# A lower bound for every wave function made of electron pairs in fixed orbitals: 4 electrons in 4 orbitals of propiolactone

Propiolactone (C₃H₄O₂, SMILES O=C1CCO1, with its heavy atoms numbered from the left). Bond lengths in Å: O1–C2 1.19; C2–C3 1.52. We keep 4 electrons in 4 localized RHF/6-31G orbitals, and freeze the other 34. Filled in the mean field: 1 = σ(C2–C3), 2 = p(O5). Empty: 3 = π*(O1–C2), 4 = σ*(C2–C3).

H = Σ h_pq E_pq + ½ Σ (pq|rs) (E_pq E_rs − δ_qr E_ps), where E_pq = a†_p↑ a_q↑ + a†_p↓ a_q↓. It is defined by these rounded integrals, in units of 5 millihartree, with h_pq = h_qp and (pq|rs) = (qp|rs) = (rs|pq). Any others are zero.
h11 = −426, h22 = −378, h33 = −257, h44 = −230, h14 = −23, h23 = −9
(11|11) = 139, (11|22) = 61, (11|33) = 89, (11|44) = 126, (22|22) = 143, (22|33) = 72, (22|44) = 61, (33|33) = 110, (33|44) = 88, (44|44) = 123
(12|12) = 1, (13|13) = 6, (14|14) = 31, (23|23) = 10, (34|34) = 5
(11|14) = 5, (11|23) = −8, (22|14) = 9, (22|23) = 23, (33|14) = 22, (33|23) = −9, (44|14) = 2, (44|23) = −8
(12|13) = −2, (12|34) = −1, (13|24) = −1, (13|34) = 5, (14|23) = −3, (24|34) = −1

Proved bounds are rounded outwards, the gaps between them come from the printed numbers, and a number after “at most” is rounded up. Means, estimates and other approximate numbers below are rounded one at a time, so a list of them can miss its exact total in the last digit, and one that shows as zero may just be small.

Let E be the lowest energy of 4 electrons among states in which each of these orbitals is either empty or doubly occupied (seniority zero). They include perfect pairing, the antisymmetrized geminal power and pair coupled cluster in these orbitals, so a lower bound on E limits the expectation value of H in any of those wave functions.

## Pairs as hard-core bosons

Let b_p = a_p↓ a_p↑ and N_p = b_p†b_p, which is 0 or 1. The b of different orbitals commute, and b_p b_p† = 1 − N_p. On these states
H = Σ_p (2 h_pp + (pp|pp)) N_p + Σ_{p<q} (4 (pp|qq) − 2 K_pq) N_p N_q + Σ_{p<q} K_pq (b_p†b_q + b_q†b_p),
with K_pq = (pq|pq). Count departures from the mean-field state Φ by x_i = 1 − N_i for its filled orbitals and x_a = N_a for its empty ones. Then the first two sums are
D = −1084 + 471 x1 + 371 x2 + 208 x3 + 349 x4 + 242 x1x2 − 344 x1x3 − 442 x1x4 − 268 x2x3 − 244 x2x4 + 342 x3x4

## A trial state

Moving a pair from i to a raises D by some Δ. If that were the only excitation, it would have the amplitude −t, with t = K/(Δ/2 + √(Δ²/4 + K²)), and would lower the energy by K t. These are the main ones.

| i → a | K | Δ | t | K t |
| --- | --- | --- | --- | --- |
| 1 → 3 | 6 | 335 | 0.018 | 0.11 |
| 1 → 4 | 31 | 378 | 0.0815 | 2.53 |
| 2 → 3 | 10 | 311 | 0.032 | 0.32 |

Tuning the amplitudes numerically for the lowest energy gives
ψ = exp(−0.02 b3†b1 − 0.08 b4†b1 − 0.03 b3†b2) Φ.
Summing exactly over its 5 configurations gives ⟨x⟩ ≈ (0.007, 0.001, 0.001, 0.006). D has the mean −1081.184 and the hops −5.746, both rounded up, so E ≤ −1086.93.

## A nearly linear bound on D

The squares will need a positive multiple of each x, so first get rid of most of D's products. They are large, but they are nearly those of the square of the total charge. With y_i = −x_i and y_a = x_a, the sum Σ y is zero, so we may subtract (Σ λ_p y_p)(Σ y). That takes λ_p + λ_q from the coefficient of each y_p y_q, and λ_p from that of x_p, as x² = x. If every y_p y_q had the same coefficient, taking each λ to be half of it would remove them all. In general we tune the λ numerically for the best final bound, together with the bounds on the products that remain. That tuning allows the square of any combination of the b, or of the b†, and not only the simpler squares in the next section. Tuning the λ, with general squares and nothing rounded, reaches a lower bound of about −1086.94 (computed, not proved). With
λ = (192, 54, 152, 190),
D = −1084 + 279 x1 + 317 x2 + 56 x3 + 159 x4 − 4 x1x2 − 60 x1x4 − 62 x2x3
Drop the positive products. Bound each negative one by its own x, using x_p (1 − x_q) ≥ 0:
−4 x1x2 ≥ −4 x2, −60 x1x4 ≥ −60 x4, −62 x2x3 ≥ −62 x2
That leaves
D ≥ −1084 + 279 x1 + 251 x2 + 56 x3 + 99 x4

## Squares that vanish to first order

To first order in its amplitudes, a state like ψ is annihilated by B_i = b_i† + Σ_a t_ia b_a† and by B_a = b_a + Σ_i t_ia b_i. Subtract Σ z_p B_p†B_p from H. That removes the hop between i and a exactly if t_ia = K_ia/(z_i + z_a). The squares of the B also contain z_p x_p + r_p (1 − x_p), where r_p = Σ_q z_q t_pq², which we round up, and the r are what lowers the bound. A hop c between two filled or two empty orbitals becomes a square when |c| (x_p + x_q) is added, so that is taken from the x too. The z should be as large as all this allows. Subtracting μ Σ y trades the filled orbitals' coefficients against the empty ones'. The numerically tuned value μ = −99 leaves room for
z = (180.4, 151.2, 150.4, 194.4)
B1 = b1† + (6/330.8) b3† + (31/374.8) b4†
B2 = b2† + (10/301.6) b3†
B3 = b3 + (6/330.8) b1 + (10/301.6) b2
B4 = b4 + (31/374.8) b1

The squares' cross terms also change the hops between two filled or two empty orbitals, to c = K_pq − Σ_s z_s t_ps t_qs. The table below adds up their unrounded sizes for each orbital, and rounds up. The c are about
0.91 for 1–2, 4.73 for 3–4

| orbital | coefficient of x, with μ | z | r | sizes of its leftover hops | what is left |
| --- | --- | --- | --- | --- | --- |
| 1 | 180 | 180.4 | 1.38 | 0.91 | 0.07 |
| 2 | 152 | 151.2 | 0.166 | 0.91 | 0.056 |
| 3 | 155 | 150.4 | 0.226 | 4.73 | 0.096 |
| 4 | 198 | 194.4 | 1.235 | 4.73 | 0.105 |

No leftover is negative. Hence E ≥ −1084 − 1.38 − 0.166 − 0.226 − 1.235 = −1087.007.

The lower bound is at most 0.08 below the upper bound. Evaluating each nonnegative part in ψ shows where that slack lies.

| part | slack |
| --- | --- |
| the squares for the filled orbitals | 0.01 |
| the squares for the empty orbitals | 0.00 |
| the squares for the leftover hops | 0.06 |
| the products that were dropped or bounded | 0.00 |
| the leftover terms in x, and rounding | 0.00 |
| rounding of the total and of the rows above | 0.01 |

We also tried paying for the hops 1–2 and 3–4 with squares of B_p + B_q, for an estimated gain of up to 0.066. But rounding the new amplitudes left small hops that cost about 0.046, and in all the bound rose by only about 0.017, so we stay with the simpler proof.

## Is the true ground state paired?

Now allow any state, and let E′ be the lowest energy of all. Diagonalizing numerically gives E′ ≈ −1087.043. That is below the lower bound on E, which suggests that the answer is no, but isn't a proof.

H is small enough to diagonalize numerically, so we use the ground state and its energy to choose a short trial state, allowing up to six configurations and 20 determinants in all. For an upper bound, mix these configurations, where |2↑↓0⟩ means a†_1↑ a†_1↓ a†_2↑ a†_3↓ acting on the vacuum, and so on:
φ1 = |2200⟩
φ2 = |0202⟩
φ3 = |2020⟩
φ4 = |0220⟩
φ5 = |↑↑↓↓⟩ − 2|↑↓↑↓⟩ + |↑↓↓↑⟩ + |↓↑↑↓⟩ − 2|↓↑↓↑⟩ + |↓↓↑↑⟩
φ6 = |2↑↓0⟩ − |2↓↑0⟩
The determinant |2200⟩ has the energy −2·426 − 2·378 + 139 + 143 + 4·61 − 2·1 = −1084. By the Slater–Condon rules, the lower triangle of ⟨φi|H + 1084|φj⟩ is
φ1: 0
φ2: 31, 378
φ3: 10, 0, 311
φ4: 6, 5, 1, 335
φ5: −18, −12, −12, 6, 3690
φ6: 0, 0, −64, 4, 78, 222
Take ψ′ = 200 φ1 − 16 φ2 − 7 φ3 − 3 φ4 + φ5 − 2 φ6. Then ⟨ψ′|H + 1084|ψ′⟩ = −122218 and ⟨ψ′|ψ′⟩ = 40334, so E′ ≤ −1084 − 122218/40334 ≤ −1087.03.

That is below the bound on E, so every paired wave function in these orbitals misses the true energy by at least 0.02.

## Result

So, rounding outwards, −1087.01 ≤ E ≤ −1086.93 is proved for this Hamiltonian. The window is 0.08 wide (about 0.40 millihartree), against the 2.93 by which the upper bound lies below the mean-field determinant. Diagonalizing in floating point gives E ≈ −1086.94, which isn't part of the proof.

# The same method for one C–C σ bond and one C–O π bond of propiolactone with its O1–C2 bond stretched to 2.40 Å

Propiolactone (C₃H₄O₂, SMILES O=C1CCO1, with its heavy atoms numbered from the left), with its O1–C2 bond stretched from 1.19 to 2.40 Å. Bond lengths in Å: C2–C3 1.52; C2–O5 1.36. We keep 4 electrons in 4 localized RHF/6-31G orbitals, and freeze the other 34. Filled in the mean field: 1 = σ(C2–C3), 2 = π(C2–O5). Empty: 3 = π*(C2–O5), 4 = σ*(C2–C3).

H = Σ h_pq E_pq + ½ Σ (pq|rs) (E_pq E_rs − δ_qr E_ps), where E_pq = a†_p↑ a_q↑ + a†_p↓ a_q↓. It is defined by these rounded integrals, in units of 5 millihartree, with h_pq = h_qp and (pq|rs) = (qp|rs) = (rs|pq). Any others are zero.
h11 = −424, h22 = −378, h33 = −302, h44 = −236, h14 = −21, h23 = 3
(11|11) = 139, (11|22) = 63, (11|33) = 94, (11|44) = 125, (22|22) = 135, (22|33) = 84, (22|44) = 64, (33|33) = 115, (33|44) = 94, (44|44) = 122
(12|12) = 1, (13|13) = 6, (14|14) = 31, (23|23) = 17, (24|24) = 1, (34|34) = 6
(11|14) = 2, (11|23) = 12, (22|14) = 10, (22|23) = −25, (33|14) = 23, (33|23) = 11, (44|14) = 2, (44|23) = 12
(12|13) = 2, (12|24) = 1, (12|34) = 2, (13|24) = 2, (13|34) = 6, (14|23) = 5, (24|34) = 2

Let E be the lowest energy of 4 electrons among states in which each of these orbitals is either empty or doubly occupied (seniority zero).

## Pairs as hard-core bosons

On these states
H = Σ_p (2 h_pp + (pp|pp)) N_p + Σ_{p<q} (4 (pp|qq) − 2 K_pq) N_p N_q + Σ_{p<q} K_pq (b_p†b_q + b_q†b_p),
with K_pq = (pq|pq). Count departures from the mean-field state Φ by x_i = 1 − N_i for its filled orbitals and x_a = N_a for its empty ones. Then the first two sums are
D = −1080 + 459 x1 + 371 x2 + 177 x3 + 342 x4 + 250 x1x2 − 364 x1x3 − 438 x1x4 − 302 x2x3 − 254 x2x4 + 364 x3x4

## A trial state

| i → a | K | Δ | t | K t |
| --- | --- | --- | --- | --- |
| 1 → 3 | 6 | 272 | 0.022 | 0.13 |
| 1 → 4 | 31 | 363 | 0.0848 | 2.63 |
| 2 → 3 | 17 | 246 | 0.069 | 1.17 |
| 2 → 4 | 1 | 459 | 0.002 | 0.00 |

Tuning the amplitudes numerically for the lowest energy gives
ψ = exp(−0.02 b3†b1 − 0.08 b4†b1 − 0.07 b3†b2) Φ.
Summing exactly over its 5 configurations gives ⟨x⟩ ≈ (0.007, 0.005, 0.005, 0.006). D has the mean −1076.386 and the hops −7.509, both rounded up, so E ≤ −1083.89.

## A nearly linear bound on D

With y_i = −x_i and y_a = x_a, the sum Σ y is zero, so we may subtract (Σ λ_p y_p)(Σ y). Tuning the λ, with general squares and nothing rounded, reaches a lower bound of about −1083.93 (computed, not proved). With
λ = (189, 65, 175, 189),
D = −1080 + 270 x1 + 306 x2 + 2 x3 + 153 x4 − 4 x1x2 − 60 x1x4 − 62 x2x3
Drop the positive products. Bound each negative one by its own x, using x_p (1 − x_q) ≥ 0:
−4 x1x2 ≥ −4 x2, −60 x1x4 ≥ −60 x4, −62 x2x3 ≥ −62 x2
That leaves
D ≥ −1080 + 270 x1 + 240 x2 + 2 x3 + 93 x4

## Squares that vanish to first order

Subtract Σ z_p B_p†B_p from H. That removes the hop between i and a exactly if t_ia = K_ia/(z_i + z_a). The numerically tuned value μ = −121 leaves room for
z = (149.8, 118.8, 117.9, 209.4)
B1 = b1† + (6/267.7) b3† + (31/359.2) b4†
B2 = b2† + (17/236.7) b3† + (1/328.2) b4†
B3 = b3 + (6/267.7) b1 + (17/236.7) b2
B4 = b4 + (31/359.2) b1 + (1/328.2) b2

The squares' cross terms also change the hops between two filled or two empty orbitals, to c = K_pq − Σ_s z_s t_ps t_qs. The table below adds up their unrounded sizes for each orbital, and rounds up. The c are about
0.76 for 1–2, 5.68 for 3–4

| orbital | coefficient of x, with μ | z | r | sizes of its leftover hops | what is left |
| --- | --- | --- | --- | --- | --- |
| 1 | 149 | 149.8 | 1.619 | 0.76 | 0.059 |
| 2 | 119 | 118.8 | 0.611 | 0.76 | 0.051 |
| 3 | 123 | 117.9 | 0.689 | 5.69 | 0.099 |
| 4 | 214 | 209.4 | 1.117 | 5.69 | 0.027 |

No leftover is negative. Hence E ≥ −1080 − 1.619 − 0.611 − 0.689 − 1.117 = −1084.036.

The lower bound is at most 0.15 below the upper bound.

| part | slack |
| --- | --- |
| the squares for the filled orbitals | 0.01 |
| the squares for the empty orbitals | 0.01 |
| the squares for the leftover hops | 0.09 |
| the products that were dropped or bounded | 0.02 |
| the leftover terms in x, and rounding | 0.00 |
| rounding of the total and of the rows above | 0.02 |

## Putting the other hops to work

A hop K between two filled or two empty orbitals was paid for by the plain square of b_p + b_q or its adjoint, which doesn't vanish on ψ. Use the square of B_p + B_q instead. It pays for part of the main hops as well, and should win back up to about K Σ_s (t_ps + t_qs)².

| hop | K | estimated gain |
| --- | --- | --- |
| 1–2 | 1 | 0.02 |
| 3–4 | 6 | 0.10 |

Do this for 1–2 and 3–4. So subtract Σ Z_pq B_p†B_q, where the matrix Z has z on its diagonal and these K off it, and is positive definite. The amplitudes must now solve Σ_j Z_ij t_ja + Σ_b t_ib Z_ba = K_ia, and r_p = Σ t_pq Z_qs t_sp. With μ = −119, take
z = (152.3, 121.3, 121.3, 212.7)
B1 = b1† + 0.0198 b3† + 0.0846 b4†
B2 = b2† + 0.07 b3† + 0.0015 b4†
B3 = b3 + 0.0198 b1 + 0.07 b2
B4 = b4 + 0.0846 b1 + 0.0015 b2

The squares' cross terms also change the hops between two filled or two empty orbitals, to c = K_pq − Z_pq − Σ t_ps Z_su t_uq. The table below adds up their unrounded sizes for each orbital, and rounds up. The c are about
−0.23 for 1–2, −0.27 for 3–4

| orbital | coefficient of x, with μ | z | r | sizes of its leftover hops | what is left |
| --- | --- | --- | --- | --- | --- |
| 1 | 151 | 152.3 | 1.59 | 0.24 | 0.05 |
| 2 | 121 | 121.3 | 0.597 | 0.24 | 0.057 |
| 3 | 121 | 121.3 | 0.657 | 0.28 | 0.077 |
| 4 | 212 | 212.7 | 1.091 | 0.28 | 0.111 |

No leftover is negative. Rounding the amplitudes leaves hops between filled and empty orbitals whose sizes add up to at most 0.023. Hence E ≥ −1080 − 1.59 − 0.597 − 0.657 − 1.091 − 0.023 = −1083.958.

The lower bound is at most 0.07 below the upper bound.

| part | slack |
| --- | --- |
| the squares for the filled orbitals | 0.01 |
| the squares for the empty orbitals | 0.01 |
| the squares for the leftover hops | 0.00 |
| the products that were dropped or bounded | 0.02 |
| the leftover terms in x, and rounding | 0.03 |

## Testing a natural-orbital functional

Piris's functional PNOF7 prescribes the means of x_p x_q and b_p†b_q directly, without a wave function. Pair the orbitals as 1–4 and 2–3, and let φ_p = √(⟨x_p⟩(1 − ⟨x_p⟩)). The two orbitals of a pair are excited together, with ⟨b_i†b_a⟩ = −φ_i. Orbitals of different pairs are excited independently, and yet have ⟨b_p†b_q⟩ = −φ_p φ_q. With ⟨x⟩ = 0.008 and 0.005 for the pairs, which is near its minimum, and 0 for any other orbital, its energy is about −1083.96. That is very close to the proved bound, so we draw no conclusion from it.

## Is the true ground state paired?

Now allow any state, and let E′ be the lowest energy of all. Diagonalizing numerically gives E′ ≈ −1084.311. That is below the lower bound on E, which suggests that the answer is no, but isn't a proof.

H is small enough to diagonalize numerically, so we use the ground state and its energy to choose a short trial state, allowing up to six configurations and 20 determinants in all. For an upper bound, mix these configurations, where |2↑↓0⟩ means a†_1↑ a†_1↓ a†_2↑ a†_3↓ acting on the vacuum, and so on:
φ1 = |2200⟩
φ2 = |0202⟩
φ3 = |2020⟩
φ4 = |↑↑↓↓⟩ − 2|↑↓↑↓⟩ + |↑↓↓↑⟩ + |↓↑↑↓⟩ − 2|↓↑↓↑⟩ + |↓↓↑↑⟩
φ5 = |2↑↓0⟩ − |2↓↑0⟩
φ6 = |0220⟩
The determinant |2200⟩ has the energy −2·424 − 2·378 + 139 + 135 + 4·63 − 2·1 = −1080. By the Slater–Condon rules, the lower triangle of ⟨φi|H + 1080|φj⟩ is
φ1: 0
φ2: 31, 363
φ3: 17, 0, 246
φ4: 30, 18, 18, 3414
φ5: 0, 0, 72, 78, 198
φ6: 6, 6, 1, −12, −4, 272
Take ψ′ = 100 φ1 − 8 φ2 − 8 φ3 − φ4 + 3 φ5 − 2 φ6. Then ⟨ψ′|H + 1080|ψ′⟩ = −43064 and ⟨ψ′|ψ′⟩ = 10162, so E′ ≤ −1080 − 43064/10162 ≤ −1084.23.

That is below the bound on E, so every paired wave function in these orbitals misses the true energy by at least 0.27.

## Result

So, rounding outwards, −1083.96 ≤ E ≤ −1083.89 is proved for this Hamiltonian. The window is 0.07 wide (about 0.35 millihartree), against the 3.89 by which the upper bound lies below the mean-field determinant. Diagonalizing in floating point gives E ≈ −1083.90, which isn't part of the proof.